Which of P, Q, G, T1 and T2 are needed: 8 electrons in 7 orbitals of CrO(OH)₃⁻ with its Cr–O7 bond stretched to 3.55 Å

CrO(OH)₃⁻, tetrahedral at the metal, with its Cr–O7 bond stretched from 1.87 to 3.55 Å. Bond lengths in Å: O7–H8 0.96. We keep 8 electrons in 7 delocalized RHF/def2-SVP orbitals, named by their main parts, and freeze the other 52. Filled in the mean field: 1 = σ(O7–H8) + sp(O7), 2 = σ(O7–H8) − sp(O7), 3 = p(O7), 4 = p′(O7). Empty: 5 = d(Cr), 6 = s(Cr), 7 = σ*(O7–H8).

H = Σ h_pq E_pq + ½ Σ (pq|rs)(E_pq E_rs − δ_qr E_ps), where E_pq = a_p†a_q + b_p†b_q, and a and b annihilate up and down electrons. Our bounds are for this finite model, defined by these rounded integrals, with h_pq = h_qp, (pq|rs) = (qp|rs) = (rs|pq) and all others zero. Repulsion integrals under 10 were replaced by their mean field. All energies are in millihartree.
h11 = −5255, h22 = −4382, h33 = −4534, h44 = −4375, h55 = −962, h66 = −1084, h77 = −3508, h12 = 109, h16 = 146, h17 = −694, h24 = −63, h26 = −200, h27 = −701, h45 = −31, h46 = 568, h67 = 121
(11|11) = 743, (11|22) = 650, (11|33) = 696, (11|44) = 668, (11|55) = 145, (11|66) = 173, (11|77) = 643, (22|22) = 649, (22|33) = 612, (22|44) = 589, (22|55) = 147, (22|66) = 172, (22|77) = 589, (33|33) = 735, (33|44) = 637, (33|55) = 147, (33|66) = 175, (33|77) = 568, (44|44) = 679, (44|55) = 159, (44|66) = 184, (44|77) = 546, (55|55) = 684, (55|66) = 348, (55|77) = 135, (66|66) = 269, (66|77) = 157, (77|77) = 670
(12|12) = 140, (13|13) = 131, (14|14) = 123, (17|17) = 102, (23|23) = 39, (24|24) = 38, (27|27) = 128, (34|34) = 34, (37|37) = 28, (46|46) = 21, (47|47) = 26, (56|56) = 13
(11|12) = 21, (11|16) = −21, (11|17) = 127, (11|24) = 11, (11|26) = 30, (11|27) = 94, (11|45) = 10, (11|46) = −91, (11|67) = −18, (22|12) = −28, (22|16) = −18, (22|17) = 48, (22|24) = 11, (22|26) = 32, (22|27) = 83, (22|46) = −75, (22|67) = −14, (33|12) = −42, (33|16) = −23, (33|17) = 120, (33|24) = 10, (33|26) = 28, (33|27) = 115, (33|46) = −85, (33|67) = −14, (44|12) = −41, (44|16) = −21, (44|17) = 112, (44|24) = 11, (44|26) = 26, (44|27) = 109, (44|45) = 10, (44|46) = −90, (44|67) = −13, (55|12) = −11, (55|14) = 12, (55|26) = −11, (55|27) = 12, (55|46) = 32, (55|56) = 28, (55|67) = 15, (66|12) = −13, (66|14) = 14, (66|27) = 17, (66|46) = 15, (77|12) = 86, (77|16) = −11, (77|17) = 73, (77|26) = 28, (77|46) = −71, (77|67) = −23
(12|17) = 17, (12|27) = −77, (13|23) = −32, (13|37) = 37, (14|16) = −23, (14|24) = −32, (14|47) = 34, (16|27) = −11, (17|27) = 67, (17|46) = −22, (27|46) = −18

We want the energy E of the lowest singlet to within 0.15. In which order should the standard conditions be added, and which make others redundant? The variational 2-RDM (two-electron reduced density matrix) lower bound, or bootstrap, is a semidefinite program. Its unknowns are the one- and two-body moments (expectation values), and it minimizes ⟨H⟩ under conditions that the true state meets. The moments that it finds, the minimizer, need not be those of any state. They can be taken real, and averaged over spin rotations and the changes of orbitals' signs that leave H unchanged. They obey the sum rules ⟨N⟩ = 8, ⟨E_pq N⟩ = 8⟨E_pq⟩ and ⟨S²⟩ = 0, with ⟨b_p†a_q S₊⟩ = 0 since S₊ = Σ a_p†b_p annihilates a singlet. The usual conditions are ⟨O†O⟩ ≥ 0 for every O that removes two electrons (the P condition), adds two (Q) or moves one (G), and each splits into a singlet and a triplet block by the spin of O. We start with Q alone. We leave aside doublet T2, which is by far the largest block. At each step we try several further conditions, and keep the cheapest that meets the target, or else the cheapest that gains at least three quarters as much as the best.

For orbital 1, say, α1 = a1†a1, β1 = b1†b1, α1′ = 1 − α1, n1 = E11, m1 = 2 − n1, S1 is its spin, and z1, s1 and d1 project on zero, single and double occupation. A configuration lists the number of electrons in each orbital. The upper bound comes from a truncated configuration-interaction (CI) trial state, here multireference CISD (up to two electrons moved from 2222000, 2022002 or 1122002), at −19911.515. Its main configurations, with their weights rounded down, are 2222000 98.4%, 2022002 0.71%, 1122002 0.27%, 2221010 0.18%, 0222002 0.11%, 2121011 0.09%. We build several such states with the help of full CI, which is affordable here, and pick one with a small error. Full CI also guides the search, by showing how much is left to gain. Numbers are computed in floating point unless they are called proved. Proved bounds are rounded outwards. Unproved energies and gains can be off by 1 in their last digit, as we round them so that they add up. Working uses the printed numbers, an expectation value given without working uses the unrounded moments, and a 0 may be a small number rounded.

Step 1. Q alone gives −22933.933, which leaves a gap of 3022.418. We show a few of the moments, rounded, in units of 10⁻³. We mostly pick ones that differ a lot from the trial state's, or that a test below depends on.
moment | meaning | trial state | minimizer
d5 | d(Cr) doubly occupied | 0 | −1983
d7 | σ*(O7–H8) doubly occupied | 12 | −1984
n6 | electrons in s(Cr) | 5 | 1978
n5n7 | electrons in d(Cr) times electrons in σ*(O7–H8) | 0 | 6901
S5·S7 | spin correlation of d(Cr) and σ*(O7–H8) | 0 | −2225
E71 | an electron from orbital 1 to σ*(O7–H8) | 5 | −172
E76 | an electron from s(Cr) to σ*(O7–H8) | −1 | 125
Against the trial state, the minimizer changes the terms of H that move no electrons by −3013.98. Among the others, it saves most on moving an electron from orbital 1 to σ*(O7–H8) (−24.44), then an electron from s(Cr) to σ*(O7–H8) (−16.31), then an electron from d(Cr) to s(Cr) (−12.62).

To find the numbered tests, we scan thousands of simple inequalities at the minimizer, and pick a few that it breaks, favouring short ones with a large estimated gain.

(1) This tests a diagonal element of P on σ*(O7–H8), with u = a7b7.
⟨u†u⟩ = ⟨α7β7⟩ = −1984, which is impossible. The trial state gives 11.6.

(2) This tests the spins and occupations of d(Cr) and σ*(O7–H8) with the G operators u = a7†a5 and v = b7†b5.
⟨u†u⟩ = ⟨α5α7′⟩ = ⟨α5 − α5α7⟩ = −491 − 984 = −1475, which is already impossible
⟨v†v⟩ = ⟨β5β7′⟩ = ⟨β5 − β5β7⟩ = −491 − 984 = −1475, which is already impossible
⟨u†v⟩ = ⟨a5†b7†b5a7⟩ = 1484
For O = u − v, ⟨O†O⟩ = −1475 + (−1475) − 2(1484) = −5918, which is impossible. The trial state gives 0.1.

Erdahl's T1 condition is ⟨O†O + OO†⟩ ≥ 0 for any sum O of products of three annihilators. The three-body terms cancel. T2 is like T1, but for products of a creator followed by two annihilators. Doublet or quartet limits O to that spin.
A condition's cost is its number of Lagrange multipliers: one for an equation or inequality, and r(r + 1)/2 for each spin block with r rows, which makes 3724 for P, Q and G. Its least eigenvalue is that of its matrix at the current minimizer, in the moments' units, with a row for each distinct product of operators. Its gain is the rise in the bound when we add it and solve again.
condition | cost | least eigenvalue | gain
singlet P | 406 | −2000 | 2256.578
triplet P | 231 | −500 | 1758.791
singlet G | 1225 | −6000 | 2983.981
triplet G | 1225 | −3000 | 2399.817
doublet T1 | 6328 | −2000 | 2661.245
quartet T1 | 630 | −500 | 1766.674
quartet T2 | 10878 | −3000 | 2462.407
We keep singlet P, and the gap falls to 765.840.

Step 2.
moment | meaning | trial state | minimizer
n5 | electrons in d(Cr) | 0 | 948
n5n6 | electrons in d(Cr) times electrons in s(Cr) | 0 | −1365
S3·S5 | spin correlation of p(O7) and d(Cr) | 0 | −340
S5·S6 | spin correlation of d(Cr) and s(Cr) | 0 | −364
E64 | an electron from p′(O7) to s(Cr) | 58 | −194

(3) X = 2 n5 + n6 − 1 takes integer values, so X² ≥ X.
⟨X⟩ = ⟨2 n5 + n6 − 1⟩ = 2(948) + 86 − 1000 = 982
⟨X²⟩ = ⟨1 − n6 + 8 d5 + 2 d6 + 4 n5n6⟩ = 1000 − 86 + 8(0) + 2(4) + 4(−1365) = −4538
⟨½X(X − 1)⟩ = ½(−4538) − ½(982) = −2760, which is impossible. The trial state gives 996.

(4) This tests the amplitude for moving an electron from p′(O7) to s(Cr) with the P operators u = a5a6 and v = a4a5.
⟨u†u⟩ = ⟨α5α6⟩ = −463, which is already impossible
⟨v†v⟩ = ⟨α4α5⟩ = ⟨α5 − α4′α5⟩ = 474 − (−5) = 479
⟨u†v⟩ = ⟨−a6†a4α5⟩ = 172
For O = 4u − v, ⟨O†O⟩ = 16(−463) + 479 − 8(172) = −8305, which is impossible. The trial state gives 0.

condition | cost | least eigenvalue | gain
triplet P | 231 | −499 | 707.795
singlet G | 1225 | −1260 | 757.543
triplet G | 1225 | −336 | 327.561
doublet T1 | 6328 | −723 | 751.631
quartet T1 | 630 | −499 | 728.061
quartet T2 | 10878 | −741 | 750.175
We keep triplet P, and the gap falls to 58.045.

Step 3.
moment | meaning | trial state | minimizer
m3n7 | holes in p(O7) times electrons in σ*(O7–H8) | 1 | 178
n6n7 | electrons in s(Cr) times electrons in σ*(O7–H8) | 2 | 248
S3·S5 | spin correlation of p(O7) and d(Cr) | 0 | −150
S4·S6 | spin correlation of p′(O7) and s(Cr) | −3 | −134
E72 | an electron from orbital 2 to σ*(O7–H8) | −7 | 8
With K = n5 + n6 + n7 electrons excited, ⟨K(K − 1)⟩/⟨K⟩ would be 1 for double excitations alone. It is 0.94 in the trial state and 1.64 in the minimizer, whose excitations come in larger bunches.

(5) This tests the spins and occupations of p(O7), p′(O7) and σ*(O7–H8) with the T1 operators u = a3a4b7 and v = b3a4a7, writing (u,v) for ⟨u†v + vu†⟩.
(u,u) = ⟨α3α4β7 + α3′α4′β7′⟩ = ⟨β7 + α3′α4′ − α3′β7 − α4′β7⟩ = 45 + 2 − 45 − 42 = −40, which is already impossible
(v,v) = ⟨β3α4α7 + β3′α4′α7′⟩ = ⟨α7 + β3′α4′ − β3′α7 − α4′α7⟩ = 45 + 2 − 45 − 41 = −39, which is already impossible
(u,v) = ⟨−a3†b7†b3a7⟩ = 0
For O = u + v, (O,O) = −40 + (−39) + 2(0) = −79, which is impossible. The trial state gives 23.2.

(6) This tests a diagonal element of T2 on d(Cr), s(Cr) and σ*(O7–H8), with u = a7†a5a6.
(u,u) = ⟨α5α6α7′ + α5′α6′α7⟩ = ⟨α7 + α5α6 − α5α7 − α6α7⟩ = 45 + 2 − 19 − 67 = −39, which is impossible. The trial state gives 12.1.

condition | cost | least eigenvalue | gain
singlet G | 1225 | −405 | 56.976
triplet G | 1225 | −59 | 5.915
doublet T1 | 6328 | −133 | 52.307
quartet T1 | 630 | −65 | 20.385
quartet T2 | 10878 | −160 | 53.955
The last addition has cut the gain of triplet G from 327.561 to 5.915. We keep singlet G, and the gap falls to 1.069.

Step 4. The unit is now 10⁻⁴.
moment | meaning | trial state | minimizer
d7 | σ*(O7–H8) doubly occupied | 116 | 123
n5 | electrons in d(Cr) | 1 | 50
n7 | electrons in σ*(O7–H8) | 252 | 239
S3·S5 | spin correlation of p(O7) and d(Cr) | 0 | −40
E71² | a pair from orbital 1 to σ*(O7–H8) | −681 | −766
Against the trial state, the minimizer changes the terms of H that move no electrons by +2.39. Among the others, it saves most on moving a pair from orbital 1 to σ*(O7–H8) (−0.88), then an electron from p′(O7) to s(Cr) (−0.76), then a pair from p′(O7) to s(Cr) (−0.49).
⟨K(K − 1)⟩/⟨K⟩ is 1.27, against 0.94 in the trial state.

(7) This tests a diagonal element of T1 on orbitals 1, 2 and 7, with u = a1a2a7.
(u,u) = ⟨α1α2α7 + α1′α2′α7′⟩ = ⟨α7 + α1′α2′ − α1′α7 − α2′α7⟩ = 120 + 2 − 31 − 94 = −3, which is impossible. The trial state gives 5.7.

(8) An odd number of electrons in orbitals 1 and 2 leaves a net spin. With Y = m1 + m2 − 1 and T = S1 + S2 + 2 S7, Y + 2Tz is odd, so its square is at least 1, and averaging over rotations gives 3Y² + 4T² ≥ 3.
⟨Y²⟩ = ⟨1 − m1 − m2 + 2 z1 + 2 z2 + 2 m1m2⟩ = 10000 − 62 − 189 + 2(16) + 2(75) + 2(30) = 9991
⟨T²⟩ = ⟨¾ s1 + ¾ s2 + 3 s7 + 2 S1·S2 + 4 S1·S7 + 4 S2·S7⟩ = ¾(30) + ¾(39) + 3(−7) + 2(−18) + 4(−8) + 4(−11) ≈ −81
⟨3Y² + 4T² − 3⟩ = 3(9991) + 4(−81) − 30000 = −351, which is impossible. The trial state gives 10.2.

condition | cost | least eigenvalue | gain
triplet G | 1225 | −17 | 0.482
doublet T1 | 6328 | −14 | 0.746
quartet T1 | 630 | −4.6 | 0.167
quartet T2 | 10878 | −22 | 0.873
We keep doublet T1, and the gap falls to 0.323.

Step 5. The unit is now 10⁻⁵.
moment | meaning | trial state | minimizer
n5 | electrons in d(Cr) | 10 | 169
m3n5 | holes in p(O7) times electrons in d(Cr) | 0 | −24
S2·S7 | spin correlation of orbital 2 and σ*(O7–H8) | −87 | −102
S3·S5 | spin correlation of p(O7) and d(Cr) | 0 | −84
E64 | an electron from p′(O7) to s(Cr) | 5792 | 6070

(9) This tests the spins and occupations of p(O7) and d(Cr) with the G operators u = a3†a5 and v = b3†b5.
⟨u†u⟩ = ⟨α3′α5⟩ = 22
⟨v†v⟩ = ⟨β3′β5⟩ = 22
⟨u†v⟩ = ⟨a3†b5†b3a5⟩ = 56
For O = u − v, ⟨O†O⟩ = 22 + 22 − 2(56) = −68, which is impossible. The trial state gives 0.

(10) This tests the spins and occupations of orbitals 1, 2 and 7 with the T2 operators u = b2†a1a2 and v = b7†a1a7.
(u,u) = ⟨α1α2β2′ + α1′α2′β2⟩ = ⟨β2′ + α1′α2′ − α1′β2′ − α2′β2′⟩ = 923 + 8 − 138 − 734 = 59
(v,v) = ⟨α1α7β7′ + α1′α7′β7⟩ = ⟨α7 − α1′α7 + α1′β7 − α7β7⟩ = 1254 − 297 + 255 − 1178 = 34
(u,v) = ⟨−a2†b7†b2a7⟩ = −68
For O = u + v, (O,O) = 59 + 34 + 2(−68) = −43, which is impossible. The trial state gives 1.1.

condition | cost | least eigenvalue | gain
triplet G | 1225 | −35 | 0.102
quartet T1 | 630 | −6.7 | 0.006
quartet T2 | 10878 | −42 | 0.161
We keep quartet T2, and the gap falls to 0.162.

We stop here, at our limit of five steps.

The bound falls short of the target.

T2′ extends T2 by letting each of its two squares add its own single annihilators, on any of the same orbitals, to O.
We are left with singlet Q, triplet Q, singlet P, triplet P, singlet G, doublet T1 and quartet T2, which cost 19705 and leave 0.162. For comparison, P, Q and G leave 0.587, and all nine blocks leave 0.160. Adding all of T2′ to those, at a cost of 74781, would leave 0.074.

For the conditions that we kept, the Lagrange multipliers write H as a constant plus terms with nonnegative expectation values (a sum-of-squares certificate, too long to print). Rounding them and the trial state, checking in exact arithmetic and rounding the result outwards proves −19911.678 ≤ E ≤ −19911.514.
Evaluating the certificate in the trial state shows where the remaining gap is, rounded so as to add up: 0.016 in singlet Q, 0.019 in singlet P, 0.096 in singlet G, 0.015 in doublet T1 and 0.016 in quartet T2. The other conditions have under 0.001 each. Full CI gives −19911.585, so 0.070 of the gap is the trial state's own error.